Frustrating spins 2 on a fan of 4 triangles

All 6 sites have spin s = 2. H = Σ J Sᵢ·Sⱼ over 9 bonds:
J = 4 on 1–6, 5–6
J = 1 on 2–3, 2–6, 3–4, 4–6
J = x on 1–2, 3–6, 4–5
As x rises from 0, bound the first point x* at which the ground state's total spin changes.

Bounds are rounded outwards (lower ones down, upper ones up), and the intercepts and slopes of the states' lines are rounded up. Percentages come from the printed bounds.

Write H = A + xB. For x ≤ 0, Lieb–Mattis applies to the sublattices {1,2,4,5} and {3,6}, of spins 4×2 = 8 and 2×2 = 4, so S = 4. Let E be the lowest energy with S = 4, and F that of the other 12 sectors. Certified diagonalization (<0.1 s) gives, at x = 0:
S | multiplets | energy ≥ | slope ⟨B⟩ ≤
0 | 65 | −44.139 | −8.389
1 | 180 | −46.251 | −4.138
2 | 260 | −49.232 | 0.540
3 | 295 | −52.614 | 5.475
4 | 285 | −56.230 | 10.774
5 | 240 | −53.180 | 9.257
6 | 180 | −49.286 | 7.761
7 | 120 | −44.482 | 6.267
The 5 sectors left out have energy ≥ −38.717.

Split B into solvable pieces:
  S₁·S₂ ≥ −2×(2 + 1) = −6; likewise S₄·S₅
  S₃·S₆ ≥ −2×(2 + 1) = −6
So B ≥ −2×6 − 6 = −18. By Weyl, F ≥ −53.18 − 18x while E's state at x = 0 gives E ≤ −56.229 + 10.774x, so x* ≥ 3.049/28.774 ≥ 0.105.

E and F are concave, so they lie above their chords and below their states' lines ⟨A⟩ + x⟨B⟩. The spin holds while one of E's lines is under F's chords, and has changed once one of F's lines is under E's chords. A coarse scan first finds the spin changed at x = 1, so start there.
x = 1: E ≥ −50.336 with line −46.587 − 3.747x, and F ≥ −54.837 (S = 0) with line −42.36 − 12.476x.
  −56.229 + 10.774x minus F's chord is −3.049 at 0 and 9.382 at 1, so x* ≥ 1×3.049/12.431 ≥ 0.24.
  −42.36 − 12.476x minus E's chord is 13.87 at 0 and −4.5 at 1, so x* ≤ 1×13.87/18.37 ≤ 0.76.
x = 0.5: E ≥ −51.305 with line −55.301 + 7.994x, and F ≥ −50.669 (S = 3) with line −51.305 + 1.274x.
  [0, 0.5] is safe: at worst, at 0.5, −51.304 < −50.669.
  −55.301 + 7.994x minus F's chord is −0.635 at 0.5 and 7.53 at 1, so x* ≥ 0.5 + 0.5×0.635/8.165 ≥ 0.53.
  −42.36 − 12.476x minus E's chord is 2.707 at 0.5 and −4.5 at 1, so x* ≤ 0.5 + 0.5×2.707/7.207 ≤ 0.69.
x = 0.8: E ≥ −49.945 with line −50.176 + 0.29x, and F ≥ −52.397 (S = 0) with line −42.869 − 11.908x.
  −55.301 + 7.994x minus F's chord is −0.635 at 0.5 and 3.4912 at 0.8, so x* ≥ 0.5 + 0.3×0.635/4.1262 ≥ 0.54.
  −42.869 − 11.908x minus E's chord is 2.482 at 0.5 and −2.4504 at 0.8, so x* ≤ 0.5 + 0.3×2.482/4.9324 ≤ 0.66.
x = 0.6: E ≥ −50.594 with line −54.24 + 6.08x, and F ≥ −50.627 (S = 3) with line −50.328 − 0.497x.
  −54.24 + 6.08x minus F's chord is −0.531 at 0.5 and 0.035 at 0.6, so x* ≥ 0.5 + 0.1×0.531/0.566 ≥ 0.5938.
  −50.328 − 0.497x minus E's chord is 0.7285 at 0.5 and −0.0322 at 0.6, so x* ≤ 0.5 + 0.1×0.7285/0.7607 ≤ 0.5958.
x = 0.595: E ≥ −50.624 with line −54.3117 + 6.1979x, and F ≥ −50.6247 (S = 3) with line −50.3851 − 0.4024x.
  −54.3117 + 6.1979x minus F's chord is −0.54375 at 0.5 and 0.0007505 at 0.595, so x* ≥ 0.5 + 0.095×0.54375/0.5445005 ≥ 0.5948.
  −50.3851 − 0.4024x minus E's chord is 0.7187 at 0.5 and −0.000528 at 0.595, so x* ≤ 0.5 + 0.095×0.7187/0.719228 ≤ 0.5950.

So 0.5948 ≤ x* ≤ 0.5950. The width is 0.034% of the lower end, and Weyl's bound reached 18% of that end. To first order in x, S = 0 would cross at (−44.139 + 56.23)/(10.774 + 8.389) ≈ 0.631. Classical spins start to cant near 0.543. Further diagonalization finds a ground state with S = 3 at x = 0.597; S = 0 at x = 1, 1.5, 2, 3, 5 and 10.